Cutting planes from counting electrons and coupling spins: 4 electrons in 6 orbitals of CoH(CH₂)

CoH(CH₂), bent to 120°. Its heavy atoms lie in the xy plane. Bond lengths in Å: C–H4 1.09. We keep 4 electrons in 6 localized ROHF/def2-SVP orbitals of the triplet, and freeze the other 32. Filled in the mean field: 1 = σ(C–H4). Half filled: 2 = dz²(Co), 3 = p(C). Empty: 4 = σ*(C–H4), 5 = outer π(Co–C), 6 = outer σ(C–H4). Outer orbitals lie beyond the valence shells.

H = Σ h_pq E_pq + ½ Σ (pq|rs)(E_pq E_rs − δ_qr E_ps), where E_pq = a_p†a_q + b_p†b_q, and a and b annihilate up and down electrons. Our bounds are for this finite model, defined by these rounded integrals, with h_pq = h_qp, (pq|rs) = (qp|rs) = (rs|pq) and all others zero. Repulsion integrals under 4 were replaced by their mean field. All energies are in millihartree.
h11 = −1989, h22 = −1348, h33 = −1469, h44 = −1114, h55 = −602, h66 = −826, h12 = −6, h13 = −1, h14 = −111, h15 = −18, h16 = 216, h23 = 8, h25 = −1, h26 = −10, h35 = −29, h36 = −13, h46 = 53, h56 = 54
(11|11) = 689, (11|22) = 229, (11|33) = 433, (11|44) = 633, (11|55) = 250, (11|66) = 460, (22|22) = 928, (22|33) = 295, (22|44) = 235, (22|55) = 322, (22|66) = 250, (33|33) = 476, (33|44) = 432, (33|55) = 273, (33|66) = 348, (44|44) = 636, (44|55) = 247, (44|66) = 432, (55|55) = 243, (55|66) = 235, (66|66) = 361
(13|13) = 34, (14|14) = 150, (15|15) = 9, (16|16) = 85, (25|25) = 4, (26|26) = 4, (34|34) = 21, (35|35) = 25, (36|36) = 14, (46|46) = 35, (56|56) = 8
(11|15) = 18, (11|16) = −161, (11|26) = 5, (11|35) = −22, (11|36) = 4, (11|45) = −8, (11|46) = −11, (11|56) = −21, (22|12) = 6, (22|14) = 33, (22|23) = −10, (22|24) = 4, (22|25) = 16, (22|26) = 11, (22|35) = 61, (22|36) = 5, (22|46) = 14, (33|14) = 89, (33|16) = −51, (33|35) = 9, (33|36) = 5, (33|46) = −12, (33|56) = −9, (44|14) = −4, (44|15) = 16, (44|16) = −135, (44|35) = −11, (44|36) = 4, (44|45) = −8, (44|46) = −11, (44|56) = −18, (55|14) = 24, (55|16) = −12, (55|35) = 19, (55|36) = 4, (55|46) = 4, (55|56) = −4, (66|14) = 10, (66|15) = 9, (66|16) = −77, (66|35) = −8, (66|45) = −4, (66|56) = −12
(13|15) = −13, (13|34) = 22, (13|36) = 8, (13|56) = −5, (14|16) = −5, (14|35) = 12, (14|45) = 6, (14|46) = −43, (15|16) = −8, (15|34) = −4, (15|36) = −4, (16|35) = 4, (16|56) = 6, (35|56) = 4, (36|56) = −5

How far can a lower bound on the energy E of the lowest triplet be raised by linear inequalities that can be derived by hand, with no new matrix conditions? The variational 2-RDM (two-electron reduced density matrix) lower bound, or bootstrap, is a semidefinite program. Its unknowns are the one- and two-body moments (expectation values), and it minimizes ⟨H⟩ under conditions that the true state meets. The moments that it finds, the minimizer, need not be those of any state. They can be taken real, and averaged over spin rotations. For an open shell, averaging over rotations makes the program smaller but the bound weaker. We start with the sum rules ⟨N⟩ = 4, ⟨E_pq N⟩ = 4⟨E_pq⟩ and ⟨S²⟩ = 2, and with ⟨O†O⟩ ≥ 0 for every O that removes two electrons (the P condition), adds two (Q) or moves one (G). At each step we try several further conditions, and keep the cheapest that gains at least three quarters as much as the best.

For orbital 1, say, α1 = a1†a1, β1 = b1†b1, α1′ = 1 − α1, n1 = E11, m1 = 2 − n1, q1 = n1 − 1, S1 is its spin, and z1, s1 and d1 project on zero, single and double occupation. A configuration lists the number of electrons in each orbital. The upper bound comes from a trial state, here the lowest triplet eigenvector, at −4539.341. Its main configurations, with their weights rounded down, are 211000 98.8%, 011200 0.73%, 011002 0.18%, 111100 0.14%. Numbers are computed in floating point unless they are called proved. Proved bounds are rounded outwards. Unproved energies and gains can be off by 1 in their last digit, as we round them so that they add up. Working uses the printed numbers, an expectation value given without working uses the unrounded moments, and a 0 may be a small number rounded.

Step 1. P, Q and G give −4540.838, which leaves a gap of 1.497. We show a few of the moments, rounded, in units of 10⁻⁵. We mostly pick ones that differ a lot from the trial state's, or that a test below depends on.
moment | meaning | trial state | minimizer
d4 | σ*(C–H4) doubly occupied | 735 | 862
z1 | σ(C–H4) empty | 943 | 1022
m1n4 | holes in σ(C–H4) times electrons in σ*(C–H4) | 3113 | 3484
m1n6 | holes in σ(C–H4) times electrons in outer σ(C–H4) | 788 | 977
S1·S3 | spin correlation of σ(C–H4) and p(C) | −74 | 133
S2·S4 | spin correlation of dz²(Co) and σ*(C–H4) | 24 | 328
E41 | an electron from σ(C–H4) to σ*(C–H4) | −79 | −98
Against the trial state, the minimizer changes the terms of H that move no electrons by +1.71. Among the others, it saves most on moving an electron from σ(C–H4) to σ*(C–H4) (−1.04), then a pair from σ(C–H4) to outer σ(C–H4) (−0.65), then a pair from σ(C–H4) to σ*(C–H4) (−0.56).

To find the numbered tests, we scan thousands of simple inequalities at the minimizer, and pick a few that it breaks, favouring short ones with a large estimated gain. For contrast, we sometimes add one that it meets.

(1) X = α1′ + β1′ − α4 − α6 takes integer values, so X(X − 1) ≥ 0.
⟨½X(X − 1)⟩ = ⟨α4 + α6 + α1′β1′ − α1′α4 − β1′α4 − α1′α6 − β1′α6 + α4α6⟩ = 873 + 249 + 1022 − 871 − 871 − 245 − 243 + 59 = −27, which is impossible. The trial state gives 10.6. Mixing in 27/37.6 ≈ 72% of the trial state would repair it, so alone it can close at most that much of the gap.

(2) W = S3·S4 − S2·S4 vanishes unless σ*(C–H4) has an unpaired electron. If only orbital 3 has one too, W ≥ −¾, and if only 2 has, W ≥ −¼. If both have, W is 0 in the quartet and ±½√3 in the doublets. So, rounding down, W ≥ −⅞ s4.
⟨⅞ s4 + S3·S4 − S2·S4⟩ = ⅞(23) + (−54) − 328 ≈ −362, which is impossible. The trial state gives 45.

(3) The spin of p(C) can couple to σ(C–H4) only while that holds one electron, and S1·S3 is −¾ in a singlet and ¼ in a triplet. So S1·S3 ≤ ¼ s1.
⟨¼ s1 − S1·S3⟩ = ¼(47) − 133 ≈ −121, which is impossible. The trial state gives 116. So alone it can close at most 121/237 ≈ 51% of the gap.

A triangle inequality says that the probabilities of an occupation pattern on three spin orbitals and of its opposite have a nonnegative sum.
A condition's cost is its number of Lagrange multipliers: one for an equation or inequality, and r(r + 1)/2 for each spin block with r rows, which makes 2034 for P, Q and G. Its gain is the rise in the bound when we add it and solve again.
condition | cost | gain
(1) alone | 1 | 0.042
(2) alone | 1 | 0.002
(3) alone | 1 | 0.022
(1), (2) and (3) | 3 | 0.072
(3) for every choice of orbitals | 30 | 0.071
(1) for every choice of orbitals | 60 | 0.075
(2) for every choice of orbitals | 120 | 0.038
all triangle inequalities | 440 | 0.058
We keep (1), (2) and (3), and the gap falls to 1.425.

Step 2.
moment | meaning | trial state | minimizer
q3 | excess electrons in p(C) | −11 | −283
m1q2 | holes in σ(C–H4) times excess electrons in dz²(Co) | 0 | −187
q2n6 | excess electrons in dz²(Co) times electrons in outer σ(C–H4) | 0 | −116
S1·S2 | spin correlation of σ(C–H4) and dz²(Co) | 25 | 208
E41 | an electron from σ(C–H4) to σ*(C–H4) | −79 | 5

(4) Let T = S1 + S5 + S6, the spin of σ(C–H4), outer π(Co–C) and outer σ(C–H4), and X = s5 − s1 − s6. If just 5 is singly occupied, X = 1 and a spin is left over, so T² ≥ ¾. Otherwise X ≤ 0. So T² ≥ ¾X.
⟨T² − ¾X⟩ = ⟨(3/2) s1 + (3/2) s6 + 2 S1·S5 + 2 S1·S6 + 2 S5·S6⟩ = (3/2)(22) + (3/2)(14) + 2(−16) + 2(−3) + 2(−3) = 10, so it holds. The trial state gives 277.

(5) X = α2 + β2 + α5 + β5 + α6 − 1 takes integer values, so X(X − 1) ≥ 0.
⟨½X(X − 1)⟩ = ⟨1 − α2 − β2 − α5 − β5 − α6 + α2β2 + α2α5 + β2α5 + α2β5 + β2β5 + α2α6 + β2α6 + α5β5 + α5α6 + β5α6⟩ = 100000 − 49989 − 49989 − 56 − 56 − 253 + 7 + 12 + 25 + 25 + 12 + 123 + 72 + 5 + 7 + 9 = −46, which is impossible. The trial state gives 5.8.

(6) An orbital that is empty or doubly occupied acts as a spin ½ (Anderson's pseudospin), which adding a pair flips. W = ¼[(n1 − 1)(n2 − 1) + (E12² + E21²)] is a product of the pseudospins of σ(C–H4) and dz²(Co). It is ¼ or −¾ if neither is singly occupied, and otherwise 0. So W ≤ ¼(1 − s2).
⟨¼(1 − s2) − W⟩ = ⟨¼ − ¼ q2 − ¼ s2 + ¼ m1q2 − ½ E21²⟩ = 25000 − ¼(−22) − ¼(99964) + ¼(−187) − ½(0) ≈ −32, which is impossible. The trial state gives 0.1.

(7) While dz²(Co) holds one electron, the other orbitals have spin ½ or 3/2, to make 1 in all. Then S2·S = ½(S² + S2² − (S − S2)²) is 1 or −½. So S2·S ≤ s2.
⟨S2·S⟩ = ⟨¾ s2 + S1·S2 + S2·S3 + S2·S4 + S2·S5 + S2·S6⟩ = ¾(99964) + 208 + 24841 + 24 + (−19) + 76 = 100103
⟨s2 − S2·S⟩ = 99964 − 100103 = −139, which is impossible. The trial state gives 0.

condition | cost | gain
(5) alone | 1 | 0.035
(6) alone | 1 | 0.012
(7) alone | 1 | 0.024
(7) for every choice of orbitals | 6 | 0.056
(6) for every choice of orbitals | 30 | 0.012
(4) for every choice of orbitals | 60 | 0.000
(5) for every choice of orbitals | 60 | 0.036
all triangle inequalities | 440 | 0.046
We keep (7) for every choice of orbitals, and the gap falls to 1.369.

Step 3.
moment | meaning | trial state | minimizer
q3 | excess electrons in p(C) | −11 | −218
m1q2 | holes in σ(C–H4) times excess electrons in dz²(Co) | 0 | −178
q2n6 | excess electrons in dz²(Co) times electrons in outer σ(C–H4) | 0 | −120
S3·S6 | spin correlation of p(C) and outer σ(C–H4) | −4 | 28
E41 | an electron from σ(C–H4) to σ*(C–H4) | −79 | 78

(8) The spin of p(C) can couple to outer σ(C–H4) only while that holds one electron. So S3·S6 ≤ ¼ s6.
⟨¼ s6 − S3·S6⟩ = ¼(14) − 28 = −24.5, which is impossible. The trial state gives 9.7. So alone it can close at most 24.5/34.2 ≈ 72% of the gap.

(9) W = ¼[(n1 − 1)(n2 − 1) − (E12² + E21²)] is a product of the pseudospins of σ(C–H4) and dz²(Co). It is ¼ or −¾ if neither is singly occupied, and otherwise 0. So W ≤ ¼(1 − s2).
⟨¼(1 − s2) − W⟩ = ⟨¼ − ¼ q2 − ¼ s2 + ¼ m1q2 + ½ E21²⟩ = 25000 − ¼(−26) − ¼(99970) + ¼(−178) + ½(0) = −30.5, which is impossible. The trial state gives 0.1.

(10) X = α2 + β2 + α5 + β6 − 1 takes integer values, so X(X − 1) ≥ 0.
⟨½X(X − 1)⟩ = ⟨1 − α2 − β2 − α5 − β6 + α2β2 + α2α5 + β2α5 + α2β6 + β2β6 + α5β6⟩ = 100000 − 49987 − 49987 − 58 − 247 + 2 + 28 + 14 + 98 + 89 + 8 = −40, which is impossible. The trial state gives 3.

condition | cost | gain
(8) alone | 1 | 0.006
(9) alone | 1 | 0.010
(10) alone | 1 | 0.037
(8), (9) and (10) | 3 | 0.042
(8) for every choice of orbitals | 30 | 0.008
(9) for every choice of orbitals | 30 | 0.013
(10) for every choice of orbitals | 60 | 0.037
(5) for every choice of orbitals | 60 | 0.038
all triangle inequalities | 440 | 0.030
We keep (10) alone, and the gap falls to 1.332.

In one more step we solve with 4 conditions, but the one that we would keep narrows the gap by under 1%. We stop without it.

Erdahl's T1 condition is ⟨O†O + OO†⟩ ≥ 0 for any sum O of products of three annihilators. The three-body terms cancel. T2 is like T1, but for products of a creator followed by two annihilators. T2′ extends T2 by letting each of its two squares add its own single annihilators, on any of the same orbitals, to O.
These three additions cost 10, and close 11% of the gap. Leaving out each addition in turn would lose 0.087, 0.065 and 0.037. For comparison, P, Q and G would leave 0.737 with all of T1 at a cost of 2695, or 0.000 with all of T2′ at a cost of 30201. On top of all of T2′, our inequalities would add next to nothing.

For the member of the multiplet with Sz = S, which S₊ annihilates, instead of the average over rotations, P, Q and G alone would cost 5772 and leave an energy gap of 0.004.

For the conditions that we kept, the Lagrange multipliers write H as a constant plus terms with nonnegative expectation values (a sum-of-squares certificate, too long to print). Rounding them and the trial state, checking in exact arithmetic and rounding the result outwards proves −4540.673 ≤ E ≤ −4539.340.
Evaluating the certificate in the trial state shows where the remaining gap is, rounded so as to add up: 0.287 in P, 0.014 in Q, 0.794 in G, 0.094 in (1), (2) and (3), 0.138 in (7) for every choice of orbitals and 0.005 in (10).